Which solvable potential comes closest to a sum of two powers?

In the continuum in three dimensions, H = −∇² + V(r) (ħ = 1, mass ½), with V(r) = r³ + 0.2√r. With n radial nodes, bound the levels (n = 0, ℓ = 3), (n = 1, ℓ = 2), (n = 2, ℓ = 1) and (n = 0, ℓ = 4) by pointwise comparison with solvable potentials. Errors, in brackets, are relative to the kinetic energy.

Bounds are rounded outwards (lower ones down, upper ones up). Errors and the gap come from the printed numbers.

Let U be V plus the centrifugal term. If U − W ≥ c everywhere, min–max puts each level above c plus W's level, and U − W ≤ c puts it below. Each c is proved in interval arithmetic, for rounded parameters. Only some of the forms tried are listed. On each side the last is the best, leaving aside any that barely improves on a simpler one. Errors are measured from the middle of the node count's interval.

For n = 0, ℓ = 3, U = r³ + 0.2√r + 12/r², and a validated node count gives 12.526 < E < 12.527, with a kinetic energy near 7.39.
- The oscillator form, W = s(s − 1)/r² + b²r², has the level b(4n + 2s + 1). With s = 4 and b = 1.59: W = 12/r² + 2.5281r² and U − W ≥ −2.135, tightest at r ≈ 1.7. Adding 1.59·9 ≈ 14.310 gives E ≥ 12.17 (4.8%).
- The Morse form, W = α²b²(e^(−2α(r − s)) − 2e^(−α(r − s))), has the level −α²(b − n − ½)² if b > n + ½, on the whole line, which only lowers it. With α = 0.42, s = 1.51 and b = 19.8: W = 69.155856[e^(−0.84(r − 1.51)) − 2e^(−0.42(r − 1.51))] and U − W ≥ 78.035, tightest at r ≈ 1.9. Adding −(0.42·19.3)² ≈ −65.707 gives E ≥ 12.32 (2.8%).
- From below, the search found no gain from moving s away from 4 in the oscillator form.
- The trigonometric Rosen–Morse form, W = s(s − 1)α²/sin²(αr) − bα cot(αr), has the level −b²/(2n + 2s)² + α²(n + s)² inside a wall at π/α. With α = 0.83, s = 4.85 and b = 10.3: W = 12.86348525/sin²(0.83r) − 8.549 cot(0.83r) and U − W ≤ −2.441, tightest at r ≈ 1.2 and 2.0. Adding 4.0255² − (10.3/9.7)² ≈ 15.077 gives E ≤ 12.64 (1.5%).
The gap is 4.3%. This is how far the two best curves lie from U:
r | 0.9 | 1.2 | 1.6 | 2 | 2.4
probability inside r | 2% | 13% | 50% | 85% | 98%
Morse, below | 0.957 | 0.064 | 0.062 | 0.011 | 0.611
trigonometric Rosen–Morse, above | 0.458 | 0.002 | 0.058 | 0.007 | 0.617

For n = 1, ℓ = 2, U = r³ + 0.2√r + 6/r², and a validated node count gives 16.349 < E < 16.350, with a kinetic energy near 9.68.
- Oscillator, with s = 3 and b = 1.66: W = 6/r² + 2.7556r² and U − W ≥ −2.83, tightest at r ≈ 1.8. Adding 1.66·11 ≈ 18.260 gives E ≥ 15.43 (9.5%).
- Morse, with α = 0.45, s = 1.33 and b = 18: W = 65.61[e^(−0.9(r − 1.33)) − 2e^(−0.45(r − 1.33))] and U − W ≥ 70.891, tightest at r ≈ 0.83 and 2.1. Adding −(0.45·16.5)² ≈ −55.131 gives E ≥ 15.76 (6.1%).
- Trigonometric Rosen–Morse, with α = 0.86, s = 3.82 and b = 9.71: W = 7.96726704/sin²(0.86r) − 8.3506 cot(0.86r) and U − W ≤ 0.568, tightest at r ≈ 0.90 and 2.3. Adding 4.1452² − (9.71/9.64)² ≈ 16.168 gives E ≤ 16.74 (4.0%).

For n = 2, ℓ = 1, U = r³ + 0.2√r + 2/r², and a validated node count gives 20.16 < E < 20.17, with a kinetic energy near 12.0.
- Morse, with α = 0.46, s = 1.12 and b = 18.1: W = 69.322276[e^(−0.92(r − 1.12)) − 2e^(−0.46(r − 1.12))] and U − W ≥ 69.99, tightest at r ≈ 0.53 and 2.3. Adding −(0.46·15.6)² ≈ −51.495 gives E ≥ 18.4 (15%).
- Oscillator, with s = 2 and b = 1.72: W = 2/r² + 2.9584r² and U − W ≥ −3.56, tightest at r ≈ 2.0. Adding 1.72·13 ≈ 22.36 gives E ≥ 18.8 (11%).
- Trigonometric Rosen–Morse, with α = 0.91, s = 2.72 and b = 8: W = 3.87418304/sin²(0.91r) − 7.28 cot(0.91r) and U − W ≤ 3.57, tightest at r ≈ 0.63 and 2.4. Adding 4.2952² − (8/9.44)² ≈ 17.731 gives E ≤ 21.4 (10%).

For n = 0, ℓ = 4, U = r³ + 0.2√r + 20/r², and a validated node count gives 15.8001 < E < 15.8002, with a kinetic energy near 9.35.
- Oscillator, with s = 5 and b = 1.66: W = 20/r² + 2.7556r² and U − W ≥ −2.83, tightest at r ≈ 1.8. Adding 1.66·11 ≈ 18.260 gives E ≥ 15.43 (4.0%).
- Morse, with α = 0.38, s = 1.68 and b = 25.5: W = 93.8961[e^(−0.76(r − 1.68)) − 2e^(−0.38(r − 1.68))] and U − W ≥ 105.885, tightest at r ≈ 1.3. Adding −(0.38·25)² ≈ −90.250 gives E ≥ 15.63 (1.8%).
- Trigonometric Rosen–Morse, with α = 0.76, s = 6.02 and b = 14.2: W = 17.45530304/sin²(0.76r) − 10.792 cot(0.76r) and U − W ≤ −3.6499, tightest at r ≈ 1.4 and 2.2. Adding 4.5752² − (14.2/12.04)² ≈ 19.5415 gives E ≤ 15.892 (0.98%).

By these comparisons, the step from (n = 0, ℓ = 4) up to (n = 1, ℓ = 2) is between −0.2 and 1.2, which leaves their order open.